Ground-state conditions on ⟨X⟩ for the transverse-field Ising ferromagnet on a 2/7-depleted square lattice, J = (−1, −1, −1, −1), h = 0.8

Spins 1/2 with Pauli matrices X, Y, Z sit on an infinite square lattice with 2/7 of its sites removed. Its 2D cell has five sites (A1, A2, B1, B2, C), and C(0,1) is C shifted by (0,1) cells. Each cell's seven bonds form four symmetry classes:
class 1, J₁ = −1: A1–C, A2–C(0,1) (making three-site paths)
class 2, J₂ = −1: A1–B2, A2–B1 (making dimers)
class 3, J₃ = −1: A1–B1, A2–B2 (making dimers)
class 4, J₄ = −1: B1–B2(1,0) (making dimers)
H = Σ J ZᵢZⱼ − h Σ Xᵢ counts each bond once, with h = 0.8. Bound x(A), the mean of ⟨X⟩ over the A sites, from both sides, for every periodic state that has the least energy per site, e.

Bounds and ranges are rounded outwards (lower ends down, upper ends up). Widths and percentages come from the printed numbers.

Let z₁, z₂, z₃, z₄ be the means of ⟨ZZ⟩ over each class and x(A), x(B), x(C) those of ⟨X⟩ over each letter's sites. Then e = −0.4 z₁ − 0.4 z₂ − 0.4 z₃ − 0.2 z₄ − 0.32 x(A) − 0.32 x(B) − 0.16 x(C). A ground state is stationary, ⟨[H, O]⟩ = 0 for any local O. It is also stable, ⟨P†[H, P]⟩ ≥ 0, as no local operator P can lower its energy (Bratteli–Kishimoto–Robinson). Both conditions are linear in the state, so they survive averaging over symmetries.

Call A1 site 0 and its neighbours C, B2, B1 sites 1 to 3. Then
  [H, Z₀]/2i = 0.8 Y₀
  [H, Y₀]/2i = −0.8 Z₀ + X₀Z₁ + X₀Z₂ + X₀Z₃
For P = aZ₀ + ibY₀, stability reads a²(0.8 x(A)) + 2ab(0.8) + b²(0.8 x(A) + z₁ + z₂ + z₃) ≥ 0 for all real a and b. So x(A) > 0 and, since |⟨ZZ⟩| ≤ 1, the determinant gives 0.8 x(A)² + 3x(A) ≥ 0.8. That alone proves x(A) ≥ 0.250.
Stationarity of Y₀Z₁, with equivalent strings merged, is
  x(A) + 0.8 ⟨Y₀Y₁⟩ − 0.8 z₁ + ⟨X₀Z₁Z₂⟩ + ⟨X₀Z₁Z₃⟩ = 0.

Any state bounds e from above. These repeat a unit along the given cell vectors, perhaps with commuting or disjoint gates on top, so that interval arithmetic can evaluate them on the infinite lattice.
optimized unit | repeated by | e ≤
five unentangled spins | (1,0) (0,1) | −1.5169
five spins with 7 commuting gates exp(−iθSᶻSᶻ), one a bond, in local axes | (1,0) (0,1) | −1.5183
one 15-site cluster | (2,1) (1,−1) | −1.5180
one 15-site cluster joined by two 4-site and one 3-site gate | (3,0) (0,1) | −1.5183

The matrix ⟨P†Q⟩ over any list of operators is positive semidefinite in every state. A ground state averaged over symmetries keeps its energy, so entries can be equated under translations and 2 point operations, and many vanish or coincide by spin symmetries and time reversal. Optimizing over the remaining entries, or moments, is a semidefinite program, whose dual certificate is verified in interval arithmetic. Lists are centred on A1, B1 and C, with 1 included, and reach is the sum of an operator's sites' distances from the centre, in bonds. This positivity uses X, Y, Z to reach 2 (24+27+21); H's own bond strings to reach 3 (8+9+6); other Pauli strings on bonds to reach 1 (24+24+16); products of spins two steps apart to reach 2 (63+72+45). Stability uses X, Y, Z to reach 2 (24+27+21); bond strings to reach 1 (27+27+18). The equations come from those short products O of two listed operators whose commutator needs no new moment. Each row minimizes and maximizes x(A), and also e where no trial energy is assumed.
row | constraints | moments | equations | x(A) | width, of the possible 2 | e | seconds for x(A)
1 | positivity, and e at most the unentangled state's | 1020 | 0 | 0.214 to 0.358 | 7.2% | ≥ −1.5201 | 2
2 | positivity, and e at most the best trial state's | 1020 | 0 | 0.233 to 0.340 | 5.4% | ≥ −1.5201 | 1
3 | positivity and stationarity, with no trial state | 1020 | 61 | −0.865 to 0.865 | 87% | −1.5198 to 1.5198 | 1
4 | row 3, and stability for P on one site | 1020 | 61 | 0.270 to 0.808 | 27% | −1.5198 to −0.8389 | 1
5 | row 3, and stability for sums of one-site operators | 1114 | 101 | 0.271 to 0.750 | 24% | −1.5198 to −0.9286 | 1
6 | row 5, with bond strings in those sums | 1336 | 209 | 0.278 to 0.665 | 19% | −1.5195 to −1.0968 | 4
7 | row 6 without stationarity | 1336 | 0 | 0.277 to 0.726 | 22% | −1.5200 to −1.0621 | 3
8 | row 6, and e at most the best trial state's | 1336 | 209 | 0.278 to 0.293 | 0.75% | ≥ −1.5195 | 5
9 | row 8 with longer lists | 3220 | 465 | 0.278 to 0.287 | 0.45% | ≥ −1.5190 | 38

Row 9 takes X, Y, Z to reach 3 (45+45+39); three-spin products to reach 2 (81+81+27) for positivity and X, Y, Z to reach 3 (45+45+39) for stability. The trial energy alone (row 2) leaves a window of 0.107, stability and stationarity alone (row 6) leave 0.387, and together (row 8) they leave 0.015. With no wavefunction at all, the conditions prove e ≤ −1.0968, which is weaker than even the unentangled state.

The rows' certificates aren't printed. Row 9 gives the best lower bound on e, and a trial state the best upper one. So −1.5190 ≤ e ≤ −1.5183. Quantum Monte Carlo on 960 sites at temperature 1/10 gives an uncertified −1.5185 ± 0.0003.
The result is 0.278 ≤ x(A) ≤ 0.287, from row 9. The unentangled state has 0.270, which is ruled out, and the best trial state has 0.278. Row 8 also bounds other symmetry-averaged means:
mean | proved range
z₁ | 0.876 to 0.887
z₂ | 0.915 to 0.925
z₃ | 0.915 to 0.925
ZZ on A1–A2 (2 steps apart) | 0.909 to 0.922
ZZ on A1–B1(−1,0) (2 steps apart) | 0.909 to 0.924
ZZ on A1–A1(1,0) (3 steps apart) | 0.903 to 0.924

At other fields, row 6 needs no trial state to give:
h | x(A) | e | width of e's range, relative to its lower end
0.2 | 0.066 to 0.323 | −1.4074 to −0.5903 | 58%
0.4 | 0.134 to 0.520 | −1.4295 to −0.7409 | 48%
0.6 | 0.204 to 0.603 | −1.4667 to −0.9181 | 37%
1 | 0.354 to 0.721 | −1.5891 to −1.2747 | 20%
1.2 | 0.436 to 0.770 | −1.6765 to −1.4526 | 13%
1.6 | 0.610 to 0.846 | −1.9078 to −1.8112 | 5.1%